A particle in a polyiamond of 32 triangles

·· ·· ▲A ▼B ▲C ·· ·· ··
▼D ▲E ▼F ▲G ▼H ▲I ·· ··
▲J ▼K ▲L ▼M ▲N ▼O ▲P ▼Q
▼R ▲S ▼T ▲U ▼V ▲W ▼X ▲Y
·· ▼Z ▲a ▼b ▲c ▼d ▲e ▼f

These equilateral triangles of side 1 are joined along their common edges. Bound the lowest eigenvalue λ₁ of the continuum −∇² with hard walls. Is the uncorrected Crouzeix–Raviart level a lower bound?

Bounds are rounded outwards (lower ones down, upper ones up), and the tabulated levels μ are rounded down. Gaps and percentages come from the printed numbers.

The area is 8√3, so Faber–Krahn gives λ₁ ≥ 1.311. Along the three lattice directions, chord lengths ℓ are at most (5, 4, 4) in M, N, O and V; (4, 4, 4) in K, L, T, U and b; (5, 4, 3) in F, G, H, I, P, W, X and d. Each chord costs at least π²/ℓ², |∇ψ|² is 2/3 of the three squared derivatives' sum, and no triangle, listed or not, has a smaller Σ1/ℓ² than the first, so λ₁ ≥ (2π²/3)(1/25 + 1/16 + 1/16) ≥ 1.085.

Crouzeix–Raviart functions are linear on each triangle and match only at edge midpoints. Their lowest level μ obeys μu = 16u − 4s, where s sums u over the other edges of an edge's two triangles. By Collatz–Wielandt, the largest s/u for any positive u on the 40 inner edges bounds μ from below:

edge | u | s | s/u ≤
AB | 11 | 28 + 10 = 38 | 3.455
AF | 28 | 11 + 40 + 51 = 102 | 3.643
BC | 10 | 11 + 25 = 36 | 3.600
CH | 25 | 10 + 49 + 32 = 91 | 3.640
DE | 23 | 40 + 43 = 83 | 3.609
EF | 40 | 28 + 23 + 43 + 51 = 145 | 3.625
EK | 43 | 23 + 40 + 33 + 61 = 157 | 3.652
FG | 51 | 28 + 40 + 49 + 70 = 187 | 3.667
GH | 49 | 25 + 51 + 70 + 32 = 178 | 3.633
GM | 70 | 51 + 49 + 77 + 80 = 257 | 3.672
HI | 32 | 25 + 49 + 40 = 114 | 3.563
IO | 40 | 32 + 67 + 47 = 146 | 3.650
JK | 33 | 43 + 17 + 61 = 121 | 3.667
JR | 17 | 33 + 27 = 60 | 3.530
KL | 61 | 43 + 33 + 77 + 71 = 224 | 3.673
LM | 77 | 70 + 61 + 71 + 80 = 282 | 3.663
LT | 71 | 61 + 77 + 53 + 69 = 260 | 3.662
MN | 80 | 70 + 77 + 67 + 79 = 293 | 3.663
NO | 67 | 40 + 80 + 79 + 47 = 246 | 3.672
NV | 79 | 80 + 67 + 74 + 68 = 289 | 3.659
OP | 47 | 40 + 67 + 24 + 41 = 172 | 3.660
PQ | 24 | 47 + 41 = 88 | 3.667
PX | 41 | 47 + 24 + 50 + 28 = 149 | 3.635
RS | 27 | 17 + 53 + 26 = 96 | 3.556
ST | 53 | 71 + 27 + 26 + 69 = 193 | 3.642
SZ | 26 | 27 + 53 + 15 = 95 | 3.654
TU | 69 | 71 + 53 + 74 + 55 = 253 | 3.667
UV | 74 | 79 + 69 + 55 + 68 = 271 | 3.663
Ub | 55 | 69 + 74 + 28 + 30 = 201 | 3.655
VW | 68 | 79 + 74 + 50 + 46 = 249 | 3.662
WX | 50 | 41 + 68 + 46 + 28 = 183 | 3.660
Wd | 46 | 68 + 50 + 27 + 23 = 168 | 3.653
XY | 28 | 41 + 50 + 11 = 102 | 3.643
Yf | 11 | 28 + 10 = 38 | 3.455
Za | 15 | 26 + 28 = 54 | 3.600
ab | 28 | 55 + 15 + 30 = 100 | 3.572
bc | 30 | 55 + 28 + 27 = 110 | 3.667
cd | 27 | 46 + 30 + 23 = 99 | 3.667
de | 23 | 46 + 27 + 10 = 83 | 3.609
ef | 10 | 11 + 23 = 34 | 3.400

So μ ≥ 16 − 4×224/61 = 80/61, from KL. Liu's bound 1/λ₁ ≤ 1/μ + (0.1893h)² allows for what such functions miss on triangles of side h. With h = 1 it gives λ₁ ≥ 1.252. From above, take a continuous piecewise linear ψ with these values on the lattice with h = 1/2, where dots lie on the wall:

             ·   ·   ·
           ·   3   3   ·
 ·   ·   ·   5   7   5   ·
   ·   3   8  11  11   7   ·
     ·   8  14  16  14   8   ·   ·   ·
   ·   7  14  18  19  15   9   3   ·
 ·   5  11  17  20  19  14   8   ·
   ·   6  13  17  18  16  11   5   ·
     ·   6  11  14  13  11   7   3   ·
       ·   4   7   7   7   5   3   ·
         ·   ·   ·   ·   ·   ·   ·

With Σψ² = 6076 and Σψψ′ = 16533 over neighbouring pairs, λ₁ ≤ 32(18228 − 16533)/(18228 + 16533) ≤ 1.561. On finer meshes, the same two methods give:

h | edges | μ | lower | upper | gap/upper | time
1/2 | 176 | 1.455 | 1.436 | 1.552 | 7.5% | 10 ms
1/4 | 736 | 1.4798 | 1.4749 | 1.5095 | 2.3% | 20 ms
1/8 | 3008 | 1.48779 | 1.4865 | 1.4972 | 0.71% | 50 ms
1/16 | 12160 | 1.490417 | 1.49010 | 1.49344 | 0.22% | 0.6 s (also bounding λ₂ to λ₅)

Given λ₂ ≥ 3.32 from the last mesh, Lehmann–Goerisch with 2257 quartic functions narrows this to 1.4917424 ≤ λ₁ ≤ 1.4917510.

At h = 1, μ ≈ 1.381. With λ₁ ≈ 1.49175, and from h = 1 to 1/16, μ/λ₁ − 1 is −7.4%, −2.5%, −0.80%, −0.27% and −0.089%. So μ isn't seen to exceed λ₁ on these meshes, though only Liu's term guarantees a bound. That term accounts for 34% of the slack at h = 1/2 and 19% at 1/16.